A strict-correlation bound on the ground state of three electrons hopping on 9 sites of a triangular lattice

A finite lattice model has three spin-polarized electrons, at most one per site. Along two unit vectors at 60°, the sites are A (2,0), B (3,0), C (4,0), D (2,1), E (3,1), F (4,1), G (0,2), H (1,2), J (3,2):

    A B C
     D E F
  G H   J

The Coulomb pair energy 36/r is rounded to w = 36, 21, 18, 14, 12, 10, 10 at squared distances r² = 1, 3, 4, 7, 9, 12, 13. With n_i counting the particles on site i, the Hamiltonian is Ĥ = T + W, where W is the total repulsion and T hops with amplitude −t = −10 along the bonds AB, AD, BC, BD, BE, CE, CF, DE, DH, EF, EJ, FJ, GH. E₀ is its lowest eigenvalue.

Bounds are rounded outwards (lower ones down, upper ones up). Gaps come from the printed numbers.

The pair energies are
   B  C  D  E  F  G  H  J
A 36 18 36 21 14 18 21 14
B    36 36 36 21 14 18 18
C       21 36 36 10 14 21
D          36 18 21 36 21
E             36 14 21 36
F                10 14 36
G                   36 12
H                      18

Upper bounds. Without hopping, the best configuration (list of occupied sites) is AFG, with repulsion 14 + 18 + 10 = 42, so E₀ ≤ 42. A trial vector from diagonalizing 84 states gives E₀ ≤ −5.677, with ⟨n⟩ = A 0.37, B 0.34, C 0.17, D 0.22, E 0.19, F 0.43, G 0.71, H 0.29, J 0.28. Gaps are relative to the 47.677 that hopping gains.

Lower bounds. For any potential u, Ĥ = (T + Σ u_i n_i) + (W − Σ u_i n_i). The first part describes free fermions, and is at least the sum of its lowest filled levels, which are rounded down here. The second is classical, and is at least its minimum over the 84 configurations.
1. Take u = 0. The filled levels sum to −34.381 − 17.712 − 10.127 = −62.220. The classical minimum is 42, at AFG. So E₀ ≥ −20.220 (gap 31%).
2. Take the mean field of the trial occupations, Σ_{j≠i} w_ij ⟨n_j⟩, rounded and shifted: u = (17, 24, 24, 36, 37, 11, 0, 26, 17). The filled levels sum to −9.948 − 3.688 + 3.517 = −10.119. The classical minimum is 63 − 80 = −17, at AEH. So E₀ ≥ −27.119 (gap 45%).
3. Maximize over u, which is Kohn–Sham theory with the strictly correlated functional, and round: u = (8, 12, 11, 18, 22, 8, 0, 10, 9). The filled levels sum to −20.529 − 8.197 − 4.282 = −33.008. The classical minimum is 53 − 30 = 23, at AEG (tied with 9 others). So E₀ ≥ −10.008 (gap 9.1%).

Before u is rounded, mixtures of the free ground states and of the classical minima share one density, A 0.35, B 0.33, C 0.20, D 0.25, E 0.21, F 0.40, G 0.68, H 0.32, J 0.25 (uncertified; rounding makes them total 2.99). The determinant of the filled levels is itself a trial state, with energy at most −4.9. The gap of 4.331 has two sources: the trial vector lies 0.574 above step 3's sum of levels and 3.757 above its classical minimum. Eight of the vector's likeliest configurations are
configuration | repulsion W | Σu | W − Σu above its minimum | probability
BFG | 21 + 14 + 10 = 45 | 20 | 2 | 0.102
AFG | 14 + 18 + 10 = 42 | 16 | 3 | 0.095
DFG | 18 + 21 + 10 = 49 | 26 | 0 | 0.073
BGJ | 14 + 18 + 12 = 44 | 21 | 0 | 0.073
AGJ | 18 + 14 + 12 = 44 | 17 | 4 | 0.054
AEG | 21 + 18 + 14 = 53 | 30 | 0 | 0.051
BFH | 21 + 18 + 14 = 53 | 30 | 0 | 0.046
AFH | 14 + 21 + 14 = 49 | 26 | 0 | 0.045

Changing the hopping, with u optimized anew and each gap relative to that hopping's gain:
t | E₀ ≥, with u = 0 | E₀ ≥, best u | E₀ ≤ | gap
1 | 35.7 | 39.62 | 40.48 | 57%
2 | 29.5 | 35.42 | 36.92 | 30%
8 | −7.8 | 1.87 | 5.89 | 11%
10 | −20.3 | −10.008 | −5.677 | 9.1%
20 | −82.5 | −70.86 | −65.67 | 4.8%
80 | −455.8 | −443.01 | −436.70 | 1.3%